How small can W⁵⁺ be?

The tungsten ion W⁵⁺ has 69 electrons and a fixed nucleus, with H = Σᵢ(−½∇ᵢ² − 74/rᵢ) + W (continuum, nonrelativistic, atomic units), where W sums 1/rᵢⱼ over 2346 pairs. What do bounds on energies prove about ⟨Σrᵢ⟩, ⟨Σrᵢ²⟩ and ⟨Σ1/rᵢ²⟩ in an exact ground state, of energy E?

Bounds are rounded outwards (lower ones down, upper ones up), as are the two percentages that pin ⟨Σ1/rᵢ²⟩. The gap and percentages come from the printed numbers.

The Hartree–Fock determinant [Xe] 4f¹⁴ 5d ²D gives E ≤ −15282. So for an observable A and any number t, a lower bound L on H + tA gives, in the ground state, t⟨A⟩ ≥ L − E ≥ L + 15282. Smearing the 69 electrons to Gaussians of width s lowers their repulsion, and their difference from a screening charge (charges q shaped like exp(−r²/a²)) has a positive Coulomb energy. Dropping that square gives Onsager's inequality W ≥ Σᵢu(rᵢ) − D, with u(r) = maxₛ[Σq erf(r/√(a² + s²))/r − 1/(√(2π)s)] and D = ΣΣqq′/√(π(a² + a′²)). That leaves independent electrons, whose lowest levels we add up. At t = 0, (q, a) = (3.9, 0.029), (15.2, 0.11), (29.8, 0.34), (19.7, 0.81) gives D ≤ 5957.27 (the unrounded sum of self-energies near 209, 838, 1042, 191 and cross terms near 588, 384, 107, 1430, 413, 754). At a few radii, with one term for each Gaussian and the smeared electron's self-energy last, adding the terms as rounded:

r | best s | u(r) | screened charge 74 − ru
0.01 | 0.015 | 131 + 154 + 99 + 27 − 27 = 384 | 70.2
0.03 | 0.019 | 101 + 150 + 98 + 27 − 21 = 355 | 63.4
0.1 | 0.039 | 38.9 + 117.7 + 95.5 + 27.3 − 10.2 = 269.2 | 47.1
0.3 | 0.094 | 13.0 + 50.5 + 76.6 + 26.1 − 4.2 = 162.0 | 25.4
1 | 0.32 | 3.90 + 15.20 + 29.73 + 17.64 − 1.25 = 65.22 | 8.8
3 | 1.2 | 1.30 + 5.06 + 9.93 + 6.54 − 0.33 = 22.50 | 6.5

Lower bounds on the filled levels of −½∇² − 74/r + u are 1s² −2368.03, 2s² −394.95, 2p⁶ −380.09, 3s² −93.25, 3p⁶ −86.05, 3d¹⁰ −72.29, 4s² −21.30, 4p⁶ −18.22, 4d¹⁰ −12.52, 5s² −5.22, 4f¹⁴ −4.96, 5p⁶ −4.25, 5d −2.71, so E ≥ −9617.41 − 5957.27 ≥ −15575. That gap, 293 or 1.9% of the upper bound's size, gets divided by t, so t can't be small, while a large t distorts the atom.

The virial theorem puts the kinetic energy at T ≤ 15575. Hardy's inequality gives ⟨Σ1/rᵢ²⟩ ≤ 8T ≤ 124600. Filling oscillator shells, 2 × 1.5 + 6 × 2.5 + 12 × 3.5 + 20 × 4.5 + 29 × 5.5 = 309.5, gives ⟨Σrᵢ²⟩ ≥ 309.5²/2T ≥ 3.0. Filling hydrogenic ones gives ⟨Σ1/rᵢ⟩ ≤ 2√((2/2 + 8/8 + 18/18 + 32/32 + 9/50)T) ≤ 511, so ⟨Σrᵢ⟩ ≥ 69²/511 ≥ 9.3. Adding tA to the one-electron potential, and refitting the screening, gives, around the best t:

A | t | L | ⟨A⟩
Σ1/rᵢ² | −0.02 | −16205 | ≤ 46150
Σ1/rᵢ² | −0.05 | −17437 | ≤ 43100
Σ1/rᵢ² | −0.1 | −21489 | ≤ 62070
Σ1/rᵢ² | 0.03 | −14807 | ≥ 15833
Σ1/rᵢ² | 0.07 | −14000 | ≥ 18314
Σ1/rᵢ² | 0.15 | −12814 | ≥ 16453
Σrᵢ | 50 | −14259 | ≥ 20.4
Σrᵢ | 100 | −13125 | ≥ 21.5
Σrᵢ | 200 | −11108 | ≥ 20.8
Σrᵢ² | 50 | −14851 | ≥ 8.6
Σrᵢ² | 100 | −14329 | ≥ 9.5
Σrᵢ² | 200 | −13523 | ≥ 8.7

With the term 100r², (q, a) = (2, 0.021), (6.3, 0.061), (15.9, 0.15), (44.7, 0.38) gives D ≤ 7314.70 and, per electron, the lower bounds 1s² −2333.13, 2s² −362.17, 2p⁶ −347.01, 3s² −62.29, 3p⁶ −55.05, 3d¹⁰ −41.17, 4s² 15.57, 4p⁶ 18.69, 4d¹⁰ 24.27, 4f¹⁴ 30.76, 5s² 55.23, 5p⁶ 56.76, 5g 57.99, so H + tA ≥ −7013.61 − 7314.70 ≥ −14329. Hence ⟨Σrᵢ²⟩ ≥ (−14329 + 15282)/100 ≥ 9.5. Compared with t = 0, this filling has 1 more in 5g, with 1 fewer in 5d.

With the term 100r, (q, a) = (2.2, 0.022), (8.1, 0.069), (19.6, 0.18), (38.9, 0.4) gives D ≤ 7381.34 and, per electron, the lower bounds 1s² −2328.30, 2s² −351.55, 2p⁶ −337.38, 3s² −44.60, 3p⁶ −37.87, 3d¹⁰ −25.16, 4s² 37.88, 4p⁶ 40.87, 4d¹⁰ 46.24, 4f¹⁴ 52.71, 5s² 74.97, 5p⁶ 76.45, 5d 78.88, so H + tA ≥ −5743.16 − 7381.34 ≥ −13125. Hence ⟨Σrᵢ⟩ ≥ (−13125 + 15282)/100 ≥ 21.5.

The term −0.05/r² lowers the effective l of s states to √(¼ − 0.1) − ½ = −0.11. Then (q, a) = (3.4, 0.024), (13.7, 0.097), (27.8, 0.3), (23.6, 0.74) gives D ≤ 6073.74 and, per electron, the lower bounds 1s² −3088.28, 2s² −465.35, 2p⁶ −396.04, 3s² −108.03, 3p⁶ −89.00, 3d¹⁰ −73.15, 4s² −24.85, 4p⁶ −18.86, 4d¹⁰ −12.64, 5s² −5.87, 4f¹⁴ −4.89, 5p⁶ −4.33, 5d −2.73, so H + tA ≥ −11363.23 − 6073.74 ≥ −17437. Hence ⟨Σ1/rᵢ²⟩ ≤ (−17437 + 15282)/(−0.05) ≤ 43100.

For comparison, per electron in the determinant's (not canonical) orbitals:

subshell | ⟨1/r²⟩ | ⟨r⟩ | ⟨r²⟩
1s | 10818 | 0.0205 | 0.000560
2s | 1203 | 0.0864 | 0.00875
2p | 402 | 0.0731 | 0.00647
3s | 269 | 0.219 | 0.0548
3p | 89.9 | 0.209 | 0.0507
3d | 52.0 | 0.184 | 0.0394
4s | 65.7 | 0.489 | 0.269
4p | 21.6 | 0.496 | 0.279
4d | 11.4 | 0.514 | 0.305
4f | 5.82 | 0.577 | 0.408
5s | 11.6 | 1.16 | 1.49
5p | 3.58 | 1.26 | 1.77
5d | 1.43 | 1.58 | 2.82
sum over all 69 | 28554 | 32.8 | 28.3

So ⟨Σ1/rᵢ²⟩, of which 1s supplies 76%, is pinned between 64% and 151% of the determinant's value. The bound on ⟨Σrᵢ⟩ reaches 66% (from T alone, 28%), and that on ⟨Σrᵢ²⟩, of which 5p supplies 38%, reaches 34% (from T alone, 11%). Neither gets an upper bound, since for t < 0 the energy is unbounded below.